A Schur complement for two electrons on the complete bipartite graph of 2 + 3 sites

The bonds ⟨ij⟩ are 1–3, 1–4, 1–5, 2–3, 2–4, 2–5. An up and a down electron hop with amplitude −t, and have energy U on the same site and V on bonded sites. Enclose the lowest eigenvalue E₀ for
  (a) t = 1; U = 2; V = −2
  (b) t = 2; U = 8; V = −1
  (c) t = 3; U = 6; V = 1
  (d) t = 1; U = 4; V = −2

Bounds, including intermediate ones, are rounded outwards (lower ones down, upper ones up). Percentages come from the rounded numbers as printed.

(a) Let ψ depend on the particles' sites, in the order named. No off-diagonal element is positive, so by Perron–Frobenius some ground state is nonnegative and has every symmetry. Up to the site permutations (3 4 5), (1 2) and (3 4), and exchanging the electrons, the amplitudes (with their weights) are ψ₁ on [1,1] (2), ψ₂ on [1,2] (2), ψ₃ on [1,3] (12), ψ₄ on [3,3] (3), ψ₅ on [3,4] (6). The weight w counts the configurations that share an amplitude. H is symmetric for the squared norm Σ wψ², and ⟨H⟩ = Σ wψ(Hψ)/Σ wψ². On the amplitudes, H acts as
  (Hψ)₁ = 2ψ₁ − 6ψ₃
  (Hψ)₂ = −6ψ₃
  (Hψ)₃ = −ψ₁ − ψ₂ − 2ψ₃ − ψ₄ − 2ψ₅
  (Hψ)₄ = −4ψ₃ + 2ψ₄
  (Hψ)₅ = −4ψ₃

Single out ψ₃, which has the lowest diagonal entry. Call its index a, and write Hₐₖ for the coefficient of ψₖ in (Hψ)ₐ. The block Q of the other amplitudes has no positive off-diagonal element. So for any positive vector u, it exceeds the diagonal matrix of the ratios dₖ = (Qu)ₖ/uₖ by a sum of squares. Eliminating those amplitudes then proves H ≥ E, if E is below every dₖ and Σₖ HₐₖHₖₐ/(dₖ − E) ≤ Hₐₐ − E. With u = (1, …, 1) the ratios are 2, 0, 2, 0, and E = −5.74 passes:
  6/(2 + 5.74) + 6/(0 + 5.74) + 4/(2 + 5.74) + 8/(0 + 5.74) ≤ 3.7311 ≤ −2 + 5.74 = 3.74.

For an upper bound, ψ = (8, 10, 10, 5, 7) has Hψ = (−44, −60, −57, −30, −40) and ⟨H⟩ = (−704 − 1200 − 6840 − 450 − 1680)/(128 + 200 + 1200 + 75 + 294) ≤ −5.7322. Second-order perturbation theory, Hₐₐ − Σₖ HₐₖHₖₐ/(Hₖₖ − Hₐₐ), gives −2 − 3/2 − 3 − 1 − 4 = −11.5, provably too low.

Hence −5.74 ≤ E₀ ≤ −5.7322, a gap of 0.21% of the trial energy's depth below the best unsymmetrized configuration (at −2). Numerically (uncertified) E₀ ≈ −5.73436, so the lower bound has 72% of the slack.

(b) Now
  (Hψ)₁ = 8ψ₁ − 12ψ₃
  (Hψ)₂ = −12ψ₃
  (Hψ)₃ = −2ψ₁ − 2ψ₂ − ψ₃ − 2ψ₄ − 4ψ₅
  (Hψ)₄ = −8ψ₃ + 8ψ₄
  (Hψ)₅ = −8ψ₃

Single out ψ₃. With u = (1, …, 1) the ratios are 8, 0, 8, 0, and E = −9.32 passes:
  24/(8 + 9.32) + 24/(0 + 9.32) + 16/(8 + 9.32) + 32/(0 + 9.32) ≤ 8.3181 ≤ −1 + 9.32 = 8.32.

For an upper bound, ψ = (4, 8, 6, 3, 5) has Hψ = (−40, −72, −56, −24, −48) and ⟨H⟩ = (−320 − 1152 − 4032 − 216 − 1440)/(32 + 128 + 432 + 27 + 150) = −7160/769 ≤ −9.3107. Second-order perturbation theory gives −1 − 8/3 − 24 − 16/9 − 32 ≈ −61.444, provably too low.

Hence −9.32 ≤ E₀ ≤ −9.3107, a gap of 0.11% of the trial energy's depth below the best unsymmetrized configuration (at −1). Numerically E₀ ≈ −9.31890, so the upper bound has 88% of the slack.

(c) Now
  (Hψ)₁ = 6ψ₁ − 18ψ₃
  (Hψ)₂ = −18ψ₃
  (Hψ)₃ = −3ψ₁ − 3ψ₂ + ψ₃ − 3ψ₄ − 6ψ₅
  (Hψ)₄ = −12ψ₃ + 6ψ₄
  (Hψ)₅ = −12ψ₃

Single out ψ₂. With u = (1, …, 1) the ratios are −12, −11, −6, −12, and E = −14.72 passes:
  54/(−11 + 14.72) ≤ 14.5162 ≤ 14.72.

With u = (21, 22, 14, 20) the ratios are −90/7, −203/22, −90/7, −66/5, and E = −13.3 passes:
  54/(−203/22 + 13.3) ≤ 13.2590 ≤ 13.3.

For an upper bound, ψ = (8, 11, 8, 5, 7) has Hψ = (−96, −144, −106, −66, −96) and ⟨H⟩ = (−1536 − 3168 − 10176 − 990 − 4032)/(128 + 242 + 768 + 75 + 294) ≤ −13.2063. Ignoring the degeneracy H₂₂ = H₅₅, second-order perturbation theory gives −54, provably too low.

Hence −13.3 ≤ E₀ ≤ −13.2063, a gap of 0.71% of the trial energy's depth below the best unsymmetrized configuration (at 0). Numerically E₀ ≈ −13.2168, so the lower bound has 89% of the slack.

(d) Now
  (Hψ)₁ = 4ψ₁ − 6ψ₃
  (Hψ)₂ = −6ψ₃
  (Hψ)₃ = −ψ₁ − ψ₂ − 2ψ₃ − ψ₄ − 2ψ₅
  (Hψ)₄ = −4ψ₃ + 4ψ₄
  (Hψ)₅ = −4ψ₃

Single out ψ₃. With u = (1, …, 1) the ratios are 4, 0, 4, 0, and E = −5.57 passes:
  6/(4 + 5.57) + 6/(0 + 5.57) + 4/(4 + 5.57) + 8/(0 + 5.57) ≤ 3.5584 ≤ −2 + 5.57 = 3.57.

For an upper bound, ψ = (6, 11, 10, 4, 7) has Hψ = (−36, −60, −55, −24, −40) and ⟨H⟩ = (−432 − 1320 − 6600 − 288 − 1680)/(72 + 242 + 1200 + 48 + 294) = −645/116 ≤ −5.5603. Second-order perturbation theory gives −2 − 1 − 3 − 2/3 − 4 ≈ −10.667, provably too low.

Hence −5.57 ≤ E₀ ≤ −5.5603, a gap of 0.27% of the trial energy's depth below the best unsymmetrized configuration (at −2). Numerically E₀ ≈ −5.56257, so the lower bound has 77% of the slack.